The magnetization curve of the spin-½ Heisenberg distorted diamond chain

Each cell n ∈ ℤ has spins aₙ, bₙ and cₙ of length ½ (ħ = 1), and

H = H₀ − h Sᶻ_total, with H₀ = Σₙ [aₙ·bₙ + cₙ·aₙ₊₁ + 0.5 bₙ·cₙ + 1.5 (aₙ·cₙ + bₙ·aₙ₊₁)].

Bound M, the ground state's Sᶻ per cell, for h ≥ 0.

Bounds on energies, M and h are rounded outwards (lower ones down, upper ones up). Widths come from the printed bounds.

Let e(h) be the ground-state energy per cell. At h = 2.1, the translates of

K = a₁·b₁ + c₁·a₂ + 0.5 b₁·c₁ + 1.5 a₁·c₁ + 1.5 b₁·a₂ − 1.05 aᶻ₁ − 1.05 aᶻ₂ − 2.1 bᶻ₁ − 2.1 cᶻ₁

add up to H. The sectors of K begin at 4.525 for total Sᶻ = −2 (1 state), 0.344 for −1 (4), −2.888 for 0 (6), −2.806 for 1 (4) and −1.775 for 2 (1). So e(2.1) ≥ −2.888.

Below, L ≤ e comes in the same way from clusters of up to ten spins, with the best added operator that cancels between translates. These are separate certificates, which are not printed, and L(2.1) = −2.7863 improves on the bound from K. A matrix-product state with ⟨H₀⟩ ≤ ε and magnetization m (both rounded safely) gives e ≤ U = ε − hm, rounded up. Reversing all spins shows that M ≥ 0 for h > 0. A ground state at h is a trial state at h′, so (h′ − h)M ≤ U(h) − L(h′), and the best h′ on each side gives the last column. A cluster certificate proves M = 1.5 for h > 3.751.

h | ε | m | U | L | proved M
0 | −1.7342 | 0.5 | −1.7342 | −1.7376 | within ±0.51
0.3 | −1.7342 | 0.5 | −1.8842 | −1.8864 | 0.488 to 0.502
0.6 | −1.7342 | 0.5 | −2.0342 | −2.0362 | 0.4943 to 0.5014
0.9 | −1.7342 | 0.5 | −2.1842 | −2.186 | 0.4963 to 0.5018
1.2 | −1.7342 | 0.5 | −2.3342 | −2.336 | 0.4975 to 0.5024
1.5 | −1.7342 | 0.5 | −2.4842 | −2.486 | 0.4981 to 0.5035
1.8 | −1.7342 | 0.5 | −2.6342 | −2.6361 | 0.4985 to 0.5070
2.1 | −1.7342 | 0.5 | −2.7842 | −2.7863 | 0.498 to 0.576
2.4 | −1.4145 | 0.6366 | −2.9423 | −2.957 | 0.52 to 0.83
2.7 | −1.0147 | 0.7942 | −3.159 | −3.189 | 0.67 to 0.96
3 | −0.6617 | 0.9181 | −3.416 | −3.449 | 0.76 to 1.06
3.3 | −0.2417 | 1.0512 | −3.7106 | −3.732 | 0.87 to 1.21
3.6 | 0.4004 | 1.2366 | −4.0513 | −4.073 | 1.06 to 1.42
3.9 | 1.375 | 1.5 | −4.475 | −4.475 | 1.5

The trial energy −1.7342 − 0.5h exceeds L(0) by at most 0.0034 and L(2.1) by at most 0.0021, so 0.5 − 0.0034/h ≤ M ≤ 0.5 + 0.0021/(2.1 − h) in between. For 0.525 ≤ h ≤ 1.575, this keeps M within 0.493 to 0.504, where 1/2 is 1/3 of saturation. The trial state at h = 0 has, averaged over n, ⟨aᶻₙ⟩ = −0.278, ⟨bᶻₙ⟩ = 0.389, ⟨cᶻₙ⟩ = 0.389, ⟨aₙ·bₙ⟩ = −0.273, ⟨cₙ·aₙ₊₁⟩ = −0.273, ⟨bₙ·cₙ⟩ = 0.234, ⟨aₙ·cₙ⟩ = −0.435 and ⟨bₙ·aₙ₊₁⟩ = −0.435.

At h = 1.2, the rows 0.3 and 2.1 give (−1.8864 + 2.3342)/0.9 ≤ M ≤ (−2.3342 + 2.7863)/0.9. That interval depends on the cluster (a run of sites in the order a₁, b₁, c₁, a₂, …) as follows.

best of up to three clusters of each length, by the sum of both L | L(0.3) | L(2.1) | M(1.2) | width, as a part of saturation | time
a₁…a₂ | −2.476 | −2.888 | 0 to 0.62 | 41% | 0.07 s
b₁…c₂ | −1.946 | −3.079 | 0.43 to 0.83 | 27% | 0.1 s
a₁…c₂ | −1.932 | −2.832 | 0.44 to 0.56 | 8.0% | 0.1 s
a₁…a₃ | −1.911 | −2.801 | 0.470 to 0.519 | 3.3% | 0.2 s
a₁…b₃ | −1.9 | −2.797 | 0.482 to 0.515 | 2.2% | 0.5 s
a₁…c₃ | −1.8921 | −2.7921 | 0.491 to 0.509 | 1.2% | 1 s
first table (up to 10 spins) | −1.8864 | −2.7863 | 0.4975 to 0.5024 | 0.33% | 11 s

The rounded table can't prove an exactly flat plateau, but it limits how wide one can be. A state of magnetization M has ⟨H₀⟩ ≥ L + hM for every row of the first table. To be a ground state it must lie at or below every trial energy, which is possible only between the fields listed here for chosen values of M.

M | ⟨H₀⟩ ≥ | lowest h | highest h
0 | −1.7376 | 0 | (−1.7342 + 1.7376)/0.5 ≤ 0.01
1/2 | −1.736 | 0 | (−1.4145 + 1.736)/(0.6366 − 0.5) ≤ 2.36
1 | −0.432 | (−0.432 + 1.0147)/(1 − 0.7942) ≥ 2.83 | (0.4004 + 0.432)/(1.2366 − 1) ≤ 3.52